Ten spin-polarized electrons on Haldane's sphere at 2l = 28 with V₁, V₃ and V₅ repulsion

N = 10 spin-polarized electrons share the 29 orbitals of one Landau level on a sphere, a finite shell with l = 14. That is one flux quantum above the value 2l = 3 N − 3 of Laughlin's ν = 1/3 state. With n_m the number of pairs of angular momentum 2l − m (m odd), and Haldane's pseudopotentials V_m as coefficients,
H = n₁ + 0.4 n₃ + 0.1 n₅.
Bound the ground-state energy E.

Bounds are rounded outwards (lower ones down, upper ones up), and the certificate's constant down. Gaps come from the printed numbers.

The 14 numbers n_m ≥ 0 sum to 45. Spread evenly over the pair states they give 8.88, the mean energy of all 2.0×10⁷ states. The occupations 10000001111100000000001111000 of the L_z orbitals give E ≤ 5.65. An unrestricted determinant (0.2 s) gives E ≤ 5.03. The best vector in 360,002 occupation states (34 s) gives E ≤ 4.30. Gaps to the best upper bound are given as shares of the 4.58 gained below that mean.

Minimizing ⟨H⟩ over mean n_m, under conditions that every state obeys, bounds E from below. The rank-k density multipole has the square G_k = 10 + 2 Σ R_k(m) n_m ≥ 0, where the 6j symbol in R_k(m) = 29(−1)^m{14 14 28−m; 14 14 k} makes it a polynomial in x = (28 − m)(29 − m)/420 − 1: R₁ = x, R₂ = (420 x² + x − 140)/279.
The G_k with k ≤ 1 leave the bound at the trivial 0.
With G₁ and G₂ alone, the minimum 0.97 has n₅ ≈ 9.75, n₇ ≈ 24.67 and n₂₇ ≈ 10.58, where R₂ ≈ −0.352, −0.486, 0.986 and G₁ = G₂ = 0. Dually, with rounded multipliers, every V_m ≥ 0.0833 + 0.3182 R₁ + 0.2367 R₂, and Σ R_k n_m ≥ −5, so E ≥ 45·0.0833 − 5·0.5549 ≥ 0.97.
With G₁, …, G₃ alone, the minimum 3.00 has n₃ ≈ 1.65, n₅ ≈ 23.44, n₁₅ ≈ 3.23 and n₁₇ ≈ 16.68, where R₃ ≈ −0.412, −0.401, 0.399, 0.227 and G₁ = G₂ = G₃ = 0. Dually, again with rounded multipliers, every V_m ≥ 0.2263 + 0.5915 R₁ + 0.5448 R₂ + 0.3004 R₃, so E ≥ 45·0.2263 − 5·1.4367 ≥ 3.00.
With G₁, …, G₄ alone, the minimum 3.22 has n₁ ≈ 1.25, n₅ ≈ 19.72, n₇ ≈ 5.62, n₁₇ ≈ 17.97 and n₂₇ ≈ 0.439, where R₄ ≈ −0.214, 0.031, 0.336, −0.426, 0.952 and G₁ = G₂ = G₃ = G₄ = 0.
With G₁, …, G₈ alone, the minimum 3.26 has n₁ ≈ 1.04, n₃ ≈ 0.0764, n₅ ≈ 21.97, n₇ ≈ 1.91, n₁₃ ≈ 5.50, n₁₇ ≈ 7.80 and n₁₉ ≈ 6.70, where R₈ ≈ −0.334, 0.211, −0.300, 0.124, −0.265, 0.329, 0.087 and G₁ = G₂ = G₃ = G₄ = G₇ = G₈ = 0.
Each row gives the bound, and the multipole that its minimum violates most, both from unrounded n_m.
conditions | E ≥ | gap | worst multipole | time
G_k, k ≤ 1 | 0.00 | 94% | G₂ = −33 | <1 ms
G_k, k ≤ 2 | 0.97 | 73% | G₃ = −26 | <1 ms
G_k, k ≤ 3 | 3.00 | 28% | G₁₅ = −12 | 1 ms
G_k, k ≤ 4 | 3.22 | 24% | G₁₅ = −10 | 1 ms
G_k, k ≤ 5 | 3.22 | 24% | G₁₅ = −10 | 2 ms
G_k, k ≤ 6 | 3.22 | 24% | G₁₅ = −10 | 2 ms
G_k, k ≤ 8 | 3.26 | 23% | G₁₅ = −5.4 | 3 ms
G_k, k ≤ 10 | 3.26 | 23% | G₁₅ = −5.4 | 4 ms
G_k, k ≤ 12 | 3.26 | 23% | G₁₅ = −5.4 | 7 ms
G_k, k ≤ 16 | 3.29 | 22% | all ≥ 0 | 10 ms

A rounded certificate for the full linear program subtracts
0.2987 G₁ + 0.2854 G₂ + 0.1634 G₃ + 0.0316 G₄ + 0.0138 G₇ + 0.0048 G₁₄ + 0.0026 G₁₅ + 0.0016 G₁₆
from H, leaving the constant −8.0190 and pair energies ≥ 0.2513. So E ≥ 45·0.2513 − 8.0190 ≥ 3.28. The best trial state's excess of 1.02 over that sits, by unrounded values, in G₃ (30%), G₄ (17%), G₂ (16%), G₇ (16%), n₉ (5%) and G₁ (4%), with the other 12% in smaller terms. The unrounded certificate, which isn't printed, proves the stronger 3.29.

For cubic O, O†O + OO† has no three-body part, so it constrains the n_m too. Its positivity for O = a†a†a† (T1: 37 blocks up to 5×5, 60 ms) leaves the bound as it is. Adding O = a†a†a (T2: 41 blocks up to 14×14, 0.1 s) gives 4.01 (gap 6.3%). In all, 4.01 ≤ E ≤ 4.30, with the lower bound from the run with T2, whose own certificate isn't printed.

The mean n_m for m ≤ 19 at each optimum, and the structure factor from all the unrounded n_m (uncertified):
m | x | spread evenly | linear program | + T1, T2 | best trial
1 | 0.80 | 6.10 | 0.77 | 0.00 | 0.30
3 | 0.55 | 5.65 | 1.56 | 7.86 | 7.94
5 | 0.31 | 5.21 | 18.97 | 8.67 | 8.22
7 | 0.10 | 4.77 | 4.12 | 5.69 | 4.96
9 | −0.10 | 4.32 | 0 | 2.90 | 3.36
11 | −0.27 | 3.88 | 1.08 | 2.82 | 3.32
13 | −0.43 | 3.44 | 1.31 | 2.95 | 3.62
15 | −0.57 | 2.99 | 3.86 | 4.04 | 3.62
17 | −0.69 | 2.55 | 6.62 | 3.35 | 3.22
19 | −0.79 | 2.11 | 6.70 | 3.18 | 2.53
G_k/10 for k = 1, …, 12, linear program: 0, 0, 0, 0, 3.31, 1.31, 0, 0.49, 0.27, 1.82, 1.80, 1.05.
+ T1, T2: 0.00, 0.03, 0.12, 0.45, 1.80, 1.38, 1.09, 1.03, 0.96, 0.86, 0.75, 0.64.
Best trial: 0.01, 0.06, 0.19, 0.54, 1.51, 1.47, 1.13, 0.99, 0.91, 0.85, 0.75, 0.64.

Adding ⟨H⟩ ≤ 4.3 and extremizing each quantity proves that every ground state has ⟨n₁⟩ ≤ 2.34, 1.99 ≤ ⟨n₃⟩ ≤ 9.78, 6.86 ≤ ⟨G₅⟩ ≤ 24.77 and G₁ ≤ 1.01. As L(L + 1) = 210 G₁, its angular momentum is L ≤ 14, out of a possible 95.